Two-mode Dicke model of 4 + 4 qubits

Qubits with Pauli matrices X, Y, Z form groups of N = 4 and 4, and Σₛ sums over group s. They couple to two untruncated modes through q = a + a†, q′ = b + b† and yₛ = ΣₛXᵢ/√Nₛ. In units of a's quantum,
H = a†a + b†b + 0.125Σ₁Zᵢ + Σ₂Zᵢ + 0.6qy₁ + 0.2qy₂ + 0.4q′y₂.
Enclose the ground energy E over all spin sectors, and ⟨q²⟩.

Bounds are rounded outwards (lower ones down, upper ones up), and product states' energies are rounded up. Gaps come from the printed numbers.

With |A|² = A†A, a†a = |a − a†|²/4 + q²/4 − 1/2, so the commuting coordinates x = (q, q′, y₁, y₂) have the potential xᵀKx/4, with K = [1, 0, 1.2, 0.4; 0, 1, 0, 0.8; 1.2, 0, 0, 0; 0.4, 0.8, 0, 0]. The qubits' splittings are Δ = 0.25, 2. If each group were an oscillator (Holstein–Primakoff), the squared frequencies would be the eigenvalues of diag(1, 1, 0.25, 2)(K + diag(0, 0, 0.25, 2)), so z⁴ − 6.0625z³ + 7.415z² − 1.0625z − 0.8292 = 0 and z ≈ −0.250, 0.589, 1.26, 4.46. A negative root means that ⟨X⟩ = 0 is unstable at large N, so there is no estimate. A product state with ⟨X⟩ = 0.988, 0.354, and each mode in its best Gaussian state, gives E ≤ −5.6598. Ritz's method on 12400 permutation-symmetric states about ⟨X⟩ = 0 gives E ≤ −5.7267, a gain of C ≈ 0.0669.

From below, subtract |A|²/4 for one operator A on each mode and each qubit, as if the ground state were a Gaussian in x.
For a: A = (a − a†) + 0.978q − 0.036q′ + 1.247y₁ + 0.147y₂. Its commutator leaves (0.978 − 1)/2 = −0.011.
For b: A = (b − b†) − 0.036q + 0.928q′ + 0.106y₁ + 0.293y₂. Its commutator leaves (0.928 − 1)/2 = −0.036.
For a qubit of group 1: A = −icY + 1.268(X − y₁/√4) + (0.081q + 0.007q′ + 0.131y₁ − 0.007y₂)/√4. Its own X has the weight 1.268 + (0.131 − 1.268)/4 = 0.98375, so c = 0.25/0.98375 ≈ 0.25413 makes the commutator supply 0.125Z. In the sum over the group, Σ(X − y/√N)² = N − y² and its cross terms cancel, so the group costs 4(c² + 1.268²)/4 ≤ 1.6725.
For a qubit of group 2: A = −icY + 1.479(X − y₂/√4) + (0.185q + 0.37q′ − 0.148y₁ + 1.441y₂)/√4. Its own X has the weight 1.479 + (1.441 − 1.479)/4 = 1.4695, so c = 2/1.4695 ≈ 1.3610, and the cost is 4(c² + 1.479²)/4 ≤ 4.0398.
Let W's rows be the linear forms in x that end each A. What is left of K is
K + diag(0, 0, 1.268², 1.479²) − WᵀW = [0.001434, −0.000401, 0.001019, 0.000764; −0.000401, 0.000571, 0.000367, 0.000267; 0.001019, 0.000367, 0.002514, −0.000182; 0.000764, 0.000267, −0.000182, 0.003453].
That is positive semidefinite, with the nonzero pivots 0.0014, 4.6e-4, 8.6e-4, 2.5e-4, so E ≥ −0.011 − 0.036 − 1.6725 − 4.0398 = −5.7593.

With more digits, and with parts of W left out:
restriction | lower bound | gap/C | time
no x in the modes' A (adiabatic) | −6.660 | 14 | 10 ms
W diagonal | −7.063 | 20 | 10 ms
no q or q′ in the qubits' A | −5.882 | 2.3 | 10 ms
no y in the modes' A | −6.198 | 7.0 | 10 ms
no restriction | −5.7566 | 0.45 | 10 ms

Re-optimized squares give H + 0.05q² ≥ −5.4275 and H − 0.05q² ≥ −6.2557. Subtracting E ≤ −5.7267 and dividing shows 5.984 ≤ ⟨q²⟩ ≤ 10.58 in the ground state, where a's vacuum has 1.

With one thing changed, and C taken afresh in each row:
change | product state's ⟨X⟩ | its energy | oscillator estimate | E | gap/C
mode–qubit couplings × 0.25 | 0, 0 | −4.500000 | −4.524637 | [−4.523939, −4.523876] | 0.0026
× 0.5 | 0.734, 0.049 | −4.5378 | unstable | [−4.6348, −4.6282] | 0.073
× 0.75 | 0.956, 0.164 | −4.929 | unstable | [−5.018, −4.987] | 0.53
× 1.5 | 0.998, 0.778 | −8.538 | unstable | [−8.649, −8.587] | 1.3
× 2 | 0.999, 0.925 | −13.577 | unstable | [−13.671, −13.598] | 3.5
each N × 4 | 0.988, 0.354 | −22.639 | unstable | [−22.730, −22.705] | 0.38
each N × 20 | 0.988, 0.354 | −113.197 | unstable | [−113.287, −113.263] | 0.36